Solvable potentials from below for a sextic potential in three dimensions

(a) A particle in three dimensions has H = −∇² + V with V = r⁶/4 + r⁴/2 + r² (ħ²/2m = 1). E₀ < E₁ < … are its levels among radial states. Bound the first levels from below, each by its own solvable potential, and enclose the spacing E₁ − E₀.
(b) As in (a), with V = r⁶/4 + 2r⁴ + r².
(c) As in (a), with V = r⁶/4 + 9r⁴ + r².

Bounds are rounded outwards (lower ones down, upper ones up). Percentages and bounds on E₁ − E₀ come from the rounded numbers as printed.

(a) Here ∇²ψ = ψ″ + 2ψ′/r, with weight r².

By the min–max principle, V ≥ V₀ + C everywhere puts each level at least C above the matching level of V₀. The best V₀ can differ for each n.

Level n = 0. The harmonic potential V₀ = 9r²/4 has levels eₙ = (3/2)(4n + 3). Since
  V − V₀ + 3/5 = r⁶/4 + r⁴/2 − 5r²/4 + 3/5 = (1/4)r²(r² − 1)² + (r² − 3/4)² + 3/80 ≥ 0
min–max gives E₀ ≥ 9/2 − 3/5 = 39/10.

Level n = 1. The harmonic potential V₀ = 4r² has levels eₙ = 2(4n + 3). Since
  V − V₀ + 21/8 = r⁶/4 + r⁴/2 − 3r² + 21/8 = (r² − 3/2)²(r²/4 + 37/32) + (3/32)(r² − 1/2)² ≥ 0
min–max gives E₁ ≥ 14 − 21/8 = 91/8.

Level n = 2. The harmonic potential V₀ = 25r²/4 has levels eₙ = (5/2)(4n + 3). Since
  V − V₀ + 53/8 = r⁶/4 + r⁴/2 − 21r²/4 + 53/8 = (r² − 2)²(r²/4 + 11/8) + (1/8)(r² − 3)² ≥ 0
min–max gives E₂ ≥ 55/2 − 53/8 = 167/8.

Upper bounds. The eigenvalues of H on any two-dimensional subspace, its Ritz values, lie above E₀ and E₁ in turn. Take φ = e^(−5r²/4) and the orthogonal χ = (r² − 3/5)φ. Matrix elements are taken as (g, Hh) = ∫(g′h′ + Vgh). Averaging over the normalized φ², ⟨rⁿ⁺²⟩/⟨rⁿ⟩ = (n + 3)/5, so ⟨r²⟩ = 3/5, ⟨r⁴⟩ = 3/5, ⟨r⁶⟩ = 21/25, ⟨r⁸⟩ = 189/125 and ⟨r¹⁰⟩ = 2079/625. Then
  (φ, Hφ) = ⟨r⁶/4 + r⁴/2 + 29r²/4⟩ = 21/100 + 3/10 + 87/20 = 243/50
  (φ, Hχ) = ⟨r⁸/4 + 7r⁶/20 + 139r⁴/20 − 187r²/20⟩ = 189/500 + 147/500 + 417/100 − 561/100 = −96/125
  (χ, Hχ) = ⟨r¹⁰/4 + r⁸/5 + 337r⁶/50 − 463r⁴/25 + 1261r²/100⟩ = 2079/2500 + 189/625 + 7077/1250 − 1389/125 + 3783/500 = 2031/625
  ‖χ‖² = ⟨r⁴ − 6r²/5 + 9/25⟩ = 3/5 − 18/25 + 9/25 = 6/25
The Ritz values solve (E − 243/50)(E − 677/50) = 1536/625, so E₀ ≤ 46/5 − √((217/50)² + 1536/625) = 46/5 − √53233/50 < 4.59 and E₁ ≤ 46/5 + √((217/50)² + 1536/625) = 46/5 + √53233/50 < 13.82.

So 3.90 ≤ E₀ ≤ 4.59 and 11.37 ≤ E₁ ≤ 13.82, which gives 6.78 ≤ E₁ − E₀ ≤ 9.92. Numerically (not certified) the levels are 4.562, 13.573 and 25.118, so the lower bounds 3.90, 11.37 and 20.87 miss by 7.3%, 24% and 47% of the first spacing.

(b) Level n = 0. The harmonic potential V₀ = 4r² has levels eₙ = 2(4n + 3). Since
  V − V₀ + 28/27 = r⁶/4 + 2r⁴ − 3r² + 28/27 = (r² − 2/3)²(r²/4 + 7/3) ≥ 0
min–max gives E₀ ≥ 6 − 28/27 = 134/27.

Level n = 1. The harmonic potential V₀ = 9r² has levels eₙ = 3(4n + 3). Since
  V − V₀ + 20/3 = r⁶/4 + 2r⁴ − 8r² + 20/3 = (r² − 8/5)²(r²/4 + 2/5) + (12/5)(r² − 23/15)² ≥ 0
min–max gives E₁ ≥ 21 − 20/3 = 43/3.

Level n = 2. With the same comparison to V₀ = 9r², min–max gives E₂ ≥ 33 − 20/3 = 79/3.

Upper bounds. Take φ = e^(−3r²/2) and the orthogonal χ = (r² − 1/2)φ. Averaging over the normalized φ², ⟨rⁿ⁺²⟩/⟨rⁿ⟩ = (n + 3)/6, so ⟨r²⟩ = 1/2, ⟨r⁴⟩ = 5/12, ⟨r⁶⟩ = 35/72, ⟨r⁸⟩ = 35/48 and ⟨r¹⁰⟩ = 385/288. Then
  (φ, Hφ) = ⟨r⁶/4 + 2r⁴ + 10r²⟩ = 35/288 + 5/6 + 5 = 1715/288
  (φ, Hχ) = ⟨r⁸/4 + 15r⁶/8 + 9r⁴ − 11r²⟩ = 35/192 + 175/192 + 15/4 − 11/2 = −21/32
  (χ, Hχ) = ⟨r¹⁰/4 + 7r⁸/4 + 129r⁶/16 − 43r⁴/2 + 25r²/2⟩ = 385/1152 + 245/192 + 1505/384 − 215/24 + 25/4 = 1625/576
  ‖χ‖² = ⟨r⁴ − r² + 1/4⟩ = 5/12 − 1/2 + 1/4 = 1/6
The Ritz values solve (E − 1715/288)(E − 1625/96) = 1323/512, so E₀ ≤ 3295/288 − √((395/72)² + 1323/512) < 5.73 and E₁ ≤ 3295/288 + √((395/72)² + 1323/512) < 17.16.

So 4.96 ≤ E₀ ≤ 5.73 and 14.33 ≤ E₁ ≤ 17.16, which gives 8.60 ≤ E₁ − E₀ ≤ 12.20. Numerically (not certified) the levels are 5.692, 16.940 and 30.933, so the lower bounds 4.96, 14.33 and 26.33 miss by 6.5%, 23% and 41% of the first spacing.

(c) Level n = 0. The harmonic potential V₀ = 9r² has levels eₙ = 3(4n + 3). Since
  V − V₀ + 9/5 = r⁶/4 + 9r⁴ − 8r² + 9/5 = (80/9)(r² − 9/20)² + r⁶/4 + r⁴/9 ≥ 0
min–max gives E₀ ≥ 9 − 9/5 = 36/5.

Level n = 1. The harmonic potential V₀ = 16r² has levels eₙ = 4(4n + 3). Since
  V − V₀ + 25/4 = r⁶/4 + 9r⁴ − 15r² + 25/4 = 9(r² − 5/6)² + r⁶/4 ≥ 0
min–max gives E₁ ≥ 28 − 25/4 = 87/4.

Level n = 2. The harmonic potential V₀ = 25r² has levels eₙ = 5(4n + 3). Since
  V − V₀ + 16 = r⁶/4 + 9r⁴ − 24r² + 16 = 9(r² − 4/3)² + r⁶/4 ≥ 0
min–max gives E₂ ≥ 55 − 16 = 39.

Upper bounds. Take φ = e^(−9r²/4) and the orthogonal χ = (r² − 1/3)φ. Averaging over the normalized φ², ⟨rⁿ⁺²⟩/⟨rⁿ⟩ = (n + 3)/9, so ⟨r²⟩ = 1/3, ⟨r⁴⟩ = 5/27, ⟨r⁶⟩ = 35/243, ⟨r⁸⟩ = 35/243 and ⟨r¹⁰⟩ = 385/2187. Then
  (φ, Hφ) = ⟨r⁶/4 + 9r⁴ + 85r²/4⟩ = 35/972 + 5/3 + 85/12 = 2135/243
  (φ, Hχ) = ⟨r⁸/4 + 107r⁶/12 + 73r⁴/4 − 193r²/12⟩ = 35/972 + 3745/2916 + 365/108 − 193/36 = −482/729
  (χ, Hχ) = ⟨r¹⁰/4 + 53r⁸/6 + 275r⁶/18 − 187r⁴/6 + 445r²/36⟩ = 385/8748 + 1855/1458 + 9625/4374 − 935/162 + 445/108 = 1360/729
  ‖χ‖² = ⟨r⁴ − 2r²/3 + 1/9⟩ = 5/27 − 2/9 + 1/9 = 2/27
The Ritz values solve (E − 2135/243)(E − 680/27) = 116162/19683, so E₀ ≤ 8255/486 − √((3985/486)² + 116162/19683) < 8.5 and E₁ ≤ 8255/486 + √((3985/486)² + 116162/19683) < 25.6.

So 7.2 ≤ E₀ ≤ 8.5 and 21.7 ≤ E₁ ≤ 25.6, which gives 13.2 ≤ E₁ − E₀ ≤ 18.4. Numerically (not certified) the levels are 8.39, 25.25 and 45.89, so the lower bounds 7.2, 21.7 and 39.0 miss by 7.1%, 21% and 41% of the first spacing.